The third gap of the optical superlattice −3 cos 4x + 6 cos 6x

An atom on the infinite line has H = −d²/dx² + V with V = −3 cos 4x + 6 cos 6x, of period π, in recoil units. Bound the gap between bands 3 and 4.

Bounds are rounded outwards (lower ones down, upper ones up). Percentages, and bounds on the gap for this V, come from the printed numbers.

V is even, so by Floquet theory gap n lies between the levels aₙ and bₙ that grow out of cos nx and sin nx. Here they are a₃ and b₃, of antiperiod π. Adding the amplitudes gives V ≥ v = −9.

a₃ is the second level among cos x, cos 3x, cos 5x, …, where
V cos x = −1.5 cos 3x + 1.5 cos 5x + 3 cos 7x
V cos 3x = −1.5 cos x + 3 cos 3x − 1.5 cos 7x + 3 cos 9x
V cos 5x = 1.5 cos x − 1.5 cos 9x + 3 cos 11x
Twice the mean of f(H − E)g, for f and g up to cos 5x, is the matrix

  [1 − E, −1.5, 1.5]
  [−1.5, 12 − E, 0]
  [1.5, 0, 25 − E]

At E = 12.2 its pivots in Gaussian elimination (exact in sign) are −11.2, 0.000893 and −32.2. As two are negative, min–max gives a₃ < 12.2. On the omitted waves H − E ≥ q² + v − E, where q ≥ 7 is the wave number. So the Schur complement is at least the matrix minus Σ uuᵀ/(q² + v − E), with u each wave's column of couplings. For the lower bound take E = 11.92:

omitted | u | denominator
cos 7x | (3, −1.5, 0) | 49 − 9 − 11.92 = 28.08
cos 9x | (0, 3, −1.5) | 81 − 9 − 11.92 = 60.08
cos 11x | (0, 0, 3) | 121 − 9 − 11.92 = 100.08

The entries that change are
(1, 1): −10.92 − 9/28.08 ≈ −11.24051
(1, 2): −1.5 + 4.5/28.08 ≈ −1.33974
(2, 2): 0.08 − 2.25/28.08 − 9/60.08 ≈ −0.14993
(2, 3): 0 + 4.5/60.08 ≈ 0.07490
(3, 3): 13.08 − 2.25/60.08 − 9/100.08 ≈ 12.95262

The pivots become −11.2, 0.00975 and 12.0. As only one is negative, a₃ ≥ 11.92.

b₃ is the second level among sin x, sin 3x, sin 5x, …, where
V sin x = 1.5 sin 3x − 4.5 sin 5x + 3 sin 7x
V sin 3x = 1.5 sin x − 3 sin 3x − 1.5 sin 7x + 3 sin 9x
V sin 5x = −4.5 sin x − 1.5 sin 9x + 3 sin 11x
Up to sin 5x the matrix is

  [1 − E, 1.5, −4.5]
  [1.5, 6 − E, 0]
  [−4.5, 0, 25 − E]

At E = 6.35 its pivots are −5.35, 0.0706 and −0.125. As two are negative, b₃ < 6.35. For the lower bound take E = 6.21:

omitted | u | denominator
sin 7x | (3, −1.5, 0) | 49 − 9 − 6.21 = 33.79
sin 9x | (0, 3, −1.5) | 81 − 9 − 6.21 = 65.79
sin 11x | (0, 0, 3) | 121 − 9 − 6.21 = 105.79

The entries that change are
(1, 1): −5.21 − 9/33.79 ≈ −5.4763510
(1, 2): 1.5 + 4.5/33.79 ≈ 1.6331755
(2, 2): −0.21 − 2.25/33.79 − 9/65.79 ≈ −0.4133867
(2, 3): 0 + 4.5/65.79 ≈ 0.0683995
(3, 3): 18.79 − 2.25/65.79 − 9/105.79 ≈ 18.6707261

The pivots become −5.48, 0.0737 and 0.349. As only one is negative, b₃ ≥ 6.21.

So 5.57 ≤ a₃ − b₃ ≤ 5.99. With other numbers of waves in each sector:

waves | b₃ | a₃ | uncertainty/gap | time
2 | [6.15, 6.42] | [11.92, 12.21] | 9.7% | 2 ms
3 | [6.21, 6.35] | [11.92, 12.20] | 7.3% | 2 ms
4 | [6.21, 6.34] | [11.95, 12.11] | 5.0% | 2 ms
5 | [6.22885, 6.22918] | [11.97669, 11.97711] | 0.013% | 2 ms
6 | [6.22887, 6.22901] | [11.97669, 11.97709] | 0.0094% | 2 ms
7 | [6.228874, 6.228935] | [11.976713, 11.976797] | 0.0025% | 2 ms
8 | [6.22887724, 6.22887730] | [11.97671731, 11.97671745] | 3.5×10⁻⁶% | 2 ms

The gap therefore lies in [5.74784001, 5.74784021].

Perturbatively, a₃ − b₃ is about twice the amplitude for scattering from wave number −3 to 3. Keeping only forward steps:
−3 → 3: 3
Twice that is about 6.00, which is 1.04 times the true value.

Changing one amplitude:

amplitude of cos 6x | a₃ − b₃
−6 | [−5.75, −5.74]
0 | 0, as the period shortens
3 | [2.87, 2.88]
6 | [5.74, 5.75]
12 | [11.4, 11.5]
18 | [17.0, 17.1]